Casimir bounds for spins 2 on a wheel of 10 with spokes to alternate sites

All 11 sites have spin s = 2. H = Σ J Sᵢ·Sⱼ over 15 bonds:
J = 4 on 1–2, 1–10, 2–3, 3–4, 4–5, 5–6, 6–7, 7–8, 8–9, 9–10
J = 1 on 1–11, 3–11, 5–11, 7–11, 9–11
Bound E₀, the lowest of its 4.9×10⁷ energies, by splitting H into solvable pieces.

Bounds, including those in the coupled state's steps, are rounded outwards (lower ones down, upper ones up). Gaps, the slack and its shares come from the printed numbers.

If H is a sum of pieces, E₀ is at least the sum of their lowest eigenvalues. S(A) sums the spins on the sites A, so S(A)² = Σ s(s+1) + 2Σ Sᵢ·Sⱼ. Two such spins of sizes a and b, coupled to c (written a ⊗ b → c), have S(A)·S(B) = [c(c+1) − a(a+1) − b(b+1)]/2. Images are under the 10 symmetries generated by (2 10)(3 9)(4 8)(5 7) and (1 3)(4 10)(5 9)(6 8).

Minimizing each bond, E₀ ≥ −10×4×2×(2 + 1) − 5×2×(2 + 1) = −270. That would need S₁₁·S(1,3,5,7,9) = −5×6 = −30, below its minimum −22.

A star is a site with some of its neighbours. A linear program shares the couplings among stars:
  S₁·S(2,10,11) ≥ −2×(6 + 1) = −14; likewise S₃·S(2,4,11), S₅·S(4,6,11), S₇·S(6,8,11) and S₉·S(8,10,11)
  3 S₁·S(2,10) ≥ −3×2×(4 + 1) = −30; likewise S₃·S(2,4), S₅·S(4,6), S₇·S(6,8) and S₉·S(8,10)
Pairs in several pieces get their full J: 3 + 1 = 4 on 1–2 (and pairs equivalent by symmetry). So E₀ ≥ −5×14 − 5×30 = −220. Bicliques such as S(1,3)·S(2,11) gain nothing.

Any state's mean energy bounds E₀ from above. A collinear state with 2, 4, 6, 8, 10, 11 down satisfies every bond and gives −10×16 − 5×4 = −180. In a coupled state Sᵢ acts as gᵢS(A) (projection theorem), with g = 1 at first. Joining A to B adds the energy K times the product S(A)·S(B), where K = Σ J gᵢgⱼ over the bonds between them:
  Align S(1,3) to 4: g = 1/2.
  Align S(8,10,11) to 6: g = 1/3.
  S(8,10,11) with S₉, 6 ⊗ 2 → 4: product (20 − 42 − 6)/2 = −14, K = 2×4×(1/3) + 1×(1/3) = 3, energy −42; g scales by (42 − 14)/20 = 7/5 and −2/5.
  S₆ with S(8,9,10,11), 2 ⊗ 4 → 6: product (42 − 6 − 20)/2 = 8, K = 0, energy 0; g scales by (6 + 8)/42 = 1/3 and 2/3.
  S(6,8,9,10,11) with S₇, 6 ⊗ 2 → 4: product (20 − 42 − 6)/2 = −14, K = 4×(1/3) + 4×(14/45) + 1×(14/45) = 26/9, energy −364/9; g scales by (42 − 14)/20 = 7/5 and −2/5.
  S₄ with S(6…11), 2 ⊗ 4 → 6: product (42 − 6 − 20)/2 = 8, K = 0, energy 0; g scales by (6 + 8)/42 = 1/3 and 2/3.
  S(4,6…11) with S₅, 6 ⊗ 2 → 4: product (20 − 42 − 6)/2 = −14, K = 4×(1/3) + 4×(14/45) + 1×(196/675) = 1936/675, energy < −40.15; g scales by (42 − 14)/20 = 7/5 and −2/5.
  S₂ with S(4…11), 2 ⊗ 4 → 6: product (42 − 6 − 20)/2 = 8, K = 0, energy 0; g scales by (6 + 8)/42 = 1/3 and 2/3.
  S(1,3) with S(2,4…11), 4 ⊗ 6 → 2: product (6 − 20 − 42)/2 = −28, K = 2×4×(1/3)×(1/2) + 4×(2744/10125)×(1/2) + 2×1×(2744/10125)×(1/2) + 4×(14/45)×(1/2) = 9344/3375, energy < −77.52.
So E₀ ≤ −42 − 364/9 − 40.15 − 77.52 < −200.11, with S = 2.

method | certified E₀ | relative gap to −209.31
15 bonds | ≥ −270.00 | 29%
+ 51 stars | ≥ −220.00 | 5.1%
+ 5 bicliques | ≥ −220.00 | 5.1%
+ mixtures of S(A)², S(B)², S(A)·S(B) on pairs, ≤ 6 connected sites, stars or bicliques (<0.1 s) | ≥ −220.00 | 5.1%
SDP, ⟨O†O⟩ ≥ 0 for O linear in the spins (9 moments, <0.1 s) | ≥ −270.01 | 29%
SDP, O quadratic (189 moments, 0.2 s) | ≥ −210.03 | 0.34%
collinear | ≤ −180.00 | 14%
coupled | ≤ −200.11 | 4.4%
matrix-product state (80 multiplets kept, S = 2, 3 s) | ≤ −209.31 | 0

Uncertified ⟨Sᵢ·Sⱼ⟩, averaged over images, in the matrix-product state (coupled state in brackets): −4.73 (−4.49) on 1–2, −4.01 (−4.14) on 1–11. The last split's slack, −209.31 + 220 = 10.69, divides among its pieces by how far their means in that state (from unrounded correlations) exceed their minima:
piece | mean | minimum | share with images
3 S₁·S(2,10) | −28.39 | −30 | 75%
S₁·S(2,10,11) | −13.48 | −14 | 24%
Rounding makes the shares total 99%.